The Neumann gap of a polyomino of 15 squares

· · A B · · ·
· C D E F · ·
· G H I J K L
M N O · · · ·

With ∂ψ/∂n = 0 on the boundary of these 15 unit squares, the continuum −∇² has λ₁ = 0. Bound λ₂. Where does the comparison with a graph lose?

Bounds are rounded outwards (lower ones down, upper ones up). Widths come from the printed bounds.

Let m be the mean of ψ on a square. Over adjacent pairs, Σ(m − m′)² ≤ ∫|∇ψ|², and the variance within the squares is at most ∫|∇ψ|²/π². Adding the variances between and within them gives 1/λ₂ ≤ 1/a + 1/π², where a is the gap of the squares' graph Laplacian.

Dropping BE, CG, EI, FJ and NO leaves a tree. Join every pair of squares by its path. By Cauchy–Schwarz, 15/a is at most the largest total length of the paths through one link.

link | smaller side | sizes | each side's summed distances to it | total length
DH | ABCDEF | 6, 9 | 7, 17 | 6×9 + 9×7 + 6×17 = 219
HI | IJKL | 4, 11 | 6, 20 | 4×11 + 11×6 + 4×20 = 190
IJ | JKL | 3, 12 | 3, 31 | 3×12 + 12×3 + 3×31 = 165
GH | GMN | 3, 12 | 3, 24 | 3×12 + 12×3 + 3×24 = 144
JK | KL | 2, 13 | 1, 43 | 2×13 + 13×1 + 2×43 = 125
GN | MN | 2, 13 | 1, 36 | 2×13 + 13×1 + 2×36 = 111
AD | AB | 2, 13 | 1, 30 | 2×13 + 13×1 + 2×30 = 99
DE | EF | 2, 13 | 1, 30 | 2×13 + 13×1 + 2×30 = 99
KL | L | 1, 14 | 0, 56 | 14 + 56 = 70
MN | M | 1, 14 | 0, 49 | 14 + 49 = 63
AB | B | 1, 14 | 0, 43 | 14 + 43 = 57
EF | F | 1, 14 | 0, 43 | 14 + 43 = 57
CD | C | 1, 14 | 0, 32 | 14 + 32 = 46
HO | O | 1, 14 | 0, 29 | 14 + 29 = 43

So a ≥ 5/73 and λ₂ ≥ 0.0680. The full Laplacian has the diagonal (2, 2, 2, 4, 4, 2, 3, 4, 3, 3, 2, 1, 1, 3, 2). With 0.214 taken off it, the pivots are 1.79, 1.23, 1.79, 2.41, 2.09, 1.31, 2.02, 2.21, 1.03, −0.493, 3.81, 0.524, 0.786, 0.939, 0.0022. Only J's is negative, so a > 0.214 and λ₂ ≥ 0.209. From above, try a bilinear ψ with these corner values:

  ·   ·  −2  −1   0   ·   ·   ·
  ·  −6  −4  −1   3   6   ·   ·
  ·  −7  −6  −2   4  11  20  23
−13 −11  −8  −4   5  13  20  23
−13 −12  −9  −8   ·   ·   ·   ·

Summed from A to O, ∫|∇ψ|² = (34 + 60 + 28 + 88 + 154 + 220 + 82 + 120 + 348 + 352 + 394 + 54 + 16 + 60 + 84)/6 = 349, ∫ψ² = (160 + 30 + 1204 + 424 + 112 + 1402 + 2344 + 960 + 192 + 2626 + 9412 + 16668 + 5410 + 3630 + 1932)/36 = 7751/6 and ∫ψ = 1/4. Without its mean, ψ gives λ₂ ≤ 0.271. On triangles of diameter h, Crouzeix–Raviart elements with Liu's correction, and conforming linear ones, give these lower and upper bounds:

h | edges | lower | upper | width/upper | time
1 | 101 | 0.227 | 0.271 | 16% | 10 ms
1/2 | 382 | 0.238 | 0.256 | 7.0% | 20 ms
1/4 | 1484 | 0.2434 | 0.2497 | 2.5% | 40 ms
1/8 | 5848 | 0.2452 | 0.2478 | 1.0% | 0.3 s (also bounding λ₃ to λ₆)

Test each step on an accurate normalized trial state, of energy 0.2465 (uncertified). Its Σ(m − m′)² is 0.213, which is 86% of that energy. Its means carry 98.1% of the norm, and their Rayleigh quotient on the graph is 0.217, against a ≈ 0.214. The largest jumps in m are 0.22 at JK, 0.20 at IJ, 0.17 at HI and 0.14 at KL.